Bounds without integrals for a cubic-plus-quartic potential in three dimensions

(a) A particle in three dimensions has H = −∇² + V with V = r⁴/2 + 4r³ (ħ²/2m = 1). E₀ is its lowest energy. Enclose E₀ between the extremes of local energies.
(b) E₀ is its lowest energy with angular momentum ℓ = 2. The rest is as in (a).
(c) E₀ is its lowest energy with angular momentum ℓ = 3. The rest is as in (a).

Bounds are rounded outwards (lower ones down, upper ones up). Gaps and percentages come from the rounded numbers as printed.

(a) The ground state has no node, so work among radial states. Here ∇²ψ = ψ″ + 2ψ′/r, with weight r².

The positive function φ = exp(−∫W dr) has the local energy U = Hφ/φ = V + div W − W², where div W = W′ + 2W/r. Barta's inequality gives E₀ ≥ inf U. If φ has finite energy, its energy is an average of U, so E₀ ≤ sup U too.

With W = br² + ar, U = (1/2 − b²)r⁴ + (4 − 2ab)r³ − a²r² + 4br + 3a, and inf U is largest near a = 2.05 and b = 0.493. For W = 13r²/30 + 31r/15,
  div W = 26r/15 + 31/5 and W² = 169r⁴/900 + 403r³/225 + 961r²/225
  U = 281r⁴/900 + 497r³/225 − 961r²/225 + 26r/15 + 31/5
  U − 152/25 = r(r − 5/6)²(281r/900 + 7369/2700) + (73/1200)(r − 4/3)² + 23r/97200 + 8/675 ≥ 0
so E₀ ≥ 152/25 = 6.08.

The same form can make sup U small instead. For W = 4r²/5 + 9r/5,
  div W = 16r/5 + 27/5 and W² = 16r⁴/25 + 72r³/25 + 81r²/25
  U = −7r⁴/50 + 28r³/25 − 81r²/25 + 16r/5 + 27/5
  77/12 − U = (7/50)(r² − 4r + 5/2)² + (3/10)(r − 2/3)² + 1/120 ≥ 0
so E₀ ≤ 77/12 < 6.42. Here φ = e^(−4r³/15 − 9r²/10) decays.

So 6.08 ≤ E₀ ≤ 6.42, a gap of 5.4% of the zero-point energy. Numerically (uncertified) E₀ ≈ 6.303. On the same scale the lower bound misses it by 3.5%, and the upper by 1.9%.

(b) Writing ψ = r²Yf(r), with Y a spherical harmonic, makes f a radial function in 7 dimensions, with ∇²f = f″ + 6f′/r and weight r⁶.

The positive function φ = exp(−∫W dr) has the local energy U = Hφ/φ = V + div W − W², where div W = W′ + 6W/r.

With W = br² + ar, U = (1/2 − b²)r⁴ + (4 − 2ab)r³ − a²r² + 8br + 7a, and inf U is largest near a = 2.38 and b = 0.446. For W = 2r²/5 + 12r/5,
  div W = 16r/5 + 84/5 and W² = 4r⁴/25 + 48r³/25 + 144r²/25
  U = 17r⁴/50 + 52r³/25 − 144r²/25 + 16r/5 + 84/5
  U − 83/5 = r(r − 9/8)²(17r/50 + 569/200) + (27/128)(r − 19/20)² + r/12800 + 493/51200 ≥ 0
so E₀ ≥ 83/5 = 16.6.

The same form can make sup U small instead. For W = 3r²/4 + 33r/16,
  div W = 6r + 231/16 and W² = 9r⁴/16 + 99r³/32 + 1089r²/256
  U = −r⁴/16 + 29r³/32 − 1089r²/256 + 6r + 231/16
  1091/64 − U = (r − 1)²[(1/16)(r − 25/4)² + 43/256] + 5r²/256 ≥ 0
so E₀ ≤ 1091/64 < 17.05. Here φ = e^(−r³/4 − 33r²/32) decays.

So 16.60 ≤ E₀ ≤ 17.05, a gap of 2.7% of the height above the bottom of the well. Numerically (uncertified) E₀ ≈ 16.888. On the same scale the lower bound misses it by 1.7%, and the upper by 0.96%.

(c) Writing ψ = r³Yf(r), with Y a spherical harmonic, makes f a radial function in 9 dimensions, with ∇²f = f″ + 8f′/r and weight r⁸.

The positive function φ = exp(−∫W dr) has the local energy U = Hφ/φ = V + div W − W², where div W = W′ + 8W/r.

With W = br² + ar, U = (1/2 − b²)r⁴ + (4 − 2ab)r³ − a²r² + 10br + 9a, and inf U is largest near a = 2.50 and b = 0.432. For W = 2r²/5 + 5r/2,
  div W = 4r + 45/2 and W² = 4r⁴/25 + 2r³ + 25r²/4
  U = 17r⁴/50 + 2r³ − 25r²/4 + 4r + 45/2
  U − 269/12 = 17r⁴/50 + 2r³ − 25r²/4 + 4r + 1/12 = r(r − 6/5)²(17r/50 + 352/125) + (47/2500)(r − 2)² + 63r/3125 + 61/7500 ≥ 0
so E₀ ≥ 269/12 > 22.41.

The same form can make sup U small instead. For W = 3r²/4 + 17r/8,
  div W = 15r/2 + 153/8 and W² = 9r⁴/16 + 51r³/16 + 289r²/64
  U = −r⁴/16 + 13r³/16 − 289r²/64 + 15r/2 + 153/8
  2291/100 − U = (1/16)(r² − 13r/2 + 6)² + (9/8)(r − 7/6)² + 3/800 ≥ 0
so E₀ ≤ 2291/100 = 22.91. Here φ = e^(−r³/4 − 17r²/16) decays.

So 22.41 ≤ E₀ ≤ 22.91, a gap of 2.2% of the height above the bottom of the well. Numerically (uncertified) E₀ ≈ 22.750. On the same scale the lower bound misses it by 1.5%, and the upper by 0.70%.